Bound states of a waveguide link with two leads

· · · · A · ·
· · · B C D →
· E · · F G ·
H I J K L M N
· O P · Q · ↓
· · · · R · ·

A to R are unit squares. Each arrow continues its row or column to infinity. With hard walls, bound the eigenvalues λₙ of −∇² below the continuum.

Bounds are rounded outwards (lower ones down, upper ones up). Gaps and binding energies come from the printed numbers.

The leads are 1 wide, so the continuum's edge is π² = 9.869604. Cutting off the leads and separating these pieces, with Neumann conditions on all sides that aren't entirely wall, can only lower any level that lies below the edge:

piece | size | hard on | levels/π²
A, E | 1×1 | left, right, top | too high: 1 + (1/2)² = 5/4
B, H | 1×1 | left, bottom, top | too high: (1/2)² + 1 = 5/4
CFL | 1×3 | no side | 0 + 0 = 0; 0 + (1/3)² = 1/9; 0 + (2/3)² = 4/9; too high: 0 + 1 = 1
DGM | 1×3 | bottom, top | 0 + (1/3)² = 1/9; 0 + (2/3)² = 4/9; too high: 0 + 1 = 1
IO | 1×2 | bottom | 0 + (1/4)² = 1/16; 0 + (3/4)² = 9/16; too high: 1 + (1/4)² = 17/16
JP | 1×2 | bottom, top | 0 + (1/2)² = 1/4; too high: 0 + 1 = 1
K | 1×1 | bottom, top | too high: 0 + 1 = 1
N | 1×1 | right, top | (1/2)² + (1/2)² = 1/2; too high: (1/2)² + (3/2)² = 5/2
QR | 1×2 | left, right, bottom | too high: 1 + (1/4)² = 17/16

With nine values below 1, at most nine levels lie there. Hard walls around CDFGLM (2×3, with 13/36 and 25/36) and IJOP (2×2, with 1/2) prove at least three.

Cut each lead off. A hard wall at the cut raises the levels. A Robin wall with the coefficient κ = √(t − ε), where t is that lead's threshold, can only lower any level that lies below the energy ε. With ε at the edge, finite elements (Lehmann–Goerisch from below, Ritz from above) bracket the count:

lead kept, in widths | Robin levels ≥ | hard levels ≤ | count | time
0 | 2.995, 4.172, 5.166, 7.639, 8.149, 8.508, 8.959, 10.37 | 3.148, 4.174, 5.423, 8.049, 8.551, 9.475, 10.39 | 6 to 7 | 0.7 s
1/2 | 3.078, 4.172, 5.297, 7.891, 8.517, 8.604, 9.196, 10.35 | 3.088, 4.174, 5.324, 7.963, 8.540, 8.994, 9.780, 10.43 | 7 | 0.7 s
3/2 | 3.083, 4.172, 5.310, 7.926, 8.530, 8.744, 9.328, 10.27 | 3.084, 4.174, 5.312, 7.933, 8.533, 8.792, 9.447, 10.40 | 7 | 0.7 s

Putting ε at each level gives the lower bounds below, and trial tails that decay at the rate κ give the upper ones. Binding is the edge minus the upper bound.

n | κ | lower | upper | binding/edge | gap/binding
1 | 2.604 | 3.08310 | 3.08314 | 68.8% | 0.00059%
2 | 2.386 | 4.17302 | 4.17309 | 57.7% | 0.0012%
3 | 2.134 | 5.31067 | 5.31074 | 46.2% | 0.0015%
4 | 1.392 | 7.92952 | 7.92966 | 19.7% | 0.0072%
5 | 1.156 | 8.53168 | 8.53187 | 13.6% | 0.014%
6 | 1.049 | 8.76741 | 8.76766 | 11.2% | 0.023%
7 | 0.7007 | 9.37805 | 9.37837 | 4.98% | 0.065%

So exactly seven levels lie below the edge. The maps give the trial probabilities in percent (uncertified), with the sign of ψ, or ± where both signs matter.

n = 1, with under 1% in the leads (rounding makes the sum 97%):
 ·  ·  ·  · <1  ·  ·
 ·  ·  · <1 13 10  ·
 · <1  ·  · 26 25  ·
<1 <1 <1 <1 13 10 <1
 · <1 <1  · <1  ·  ·
 ·  ·  ·  · <1  ·  ·

n = 2, with under 1% in the leads:
  ·   ·   ·   ·  <1   ·   ·
  ·   ·   ·  <1  <1  <1   ·
  ·  +1   ·   ·  <1  <1   ·
 +1 +35 +25  +1  <1  <1  <1
  · +19 +18   ·  <1   ·   ·
  ·   ·   ·   ·  <1   ·   ·

n = 3, with 1% in the leads:
  ·   ·   ·   ·  +2   ·   ·
  ·   ·   ·  +1 +26 +14   ·
  ·  <1   ·   ·  ±7  ±5   ·
 <1  <1  <1  −2 −25 −14  −1
  ·  <1  <1   ·  −2   ·   ·
  ·   ·   ·   ·  <1   ·   ·

n = 4, with 2% in the leads:
  ·   ·   ·   ·  +3   ·   ·
  ·   ·   ·  +3 +16  −3   ·
  ·  <1   ·   ·  ±3 −16   ·
 <1  −1  +1  +8 +24  −9  −5
  ·  <1  <1   ·  +6   ·   ·
  ·   ·   ·   ·  <1   ·   ·

n = 5, with under 1% in the leads:
  ·   ·   ·   ·  <1   ·   ·
  ·   ·   ·  +1  +2  −2   ·
  ·  +8   ·   ·  <1  −1   ·
 +9 +39 −15  −3  <1  <1  <1
  ·  ±3 −17   ·  <1   ·   ·
  ·   ·   ·   ·  <1   ·   ·

n = 6, with 12% in the leads:
  ·   ·   ·   ·  +4   ·   ·
  ·   ·   ·  +4 +17  −7   ·
  ·  <1   ·   ·  −3  ±5   ·
 <1  −2  <1  −1  −2 +18 +24
  ·  <1  +1   ·  <1   ·   ·
  ·   ·   ·   ·  <1   ·   ·

n = 7, with 23% in the leads:
  ·   ·   ·   ·  <1   ·   ·
  ·   ·   ·  <1  ±2 +25   ·
  ·  <1   ·   · −14  ±5   ·
 <1  +1  <1  +3  +9  ±2  +7
  ·  −1  −1   ·  +6   ·   ·
  ·   ·   ·   ·  +1   ·   ·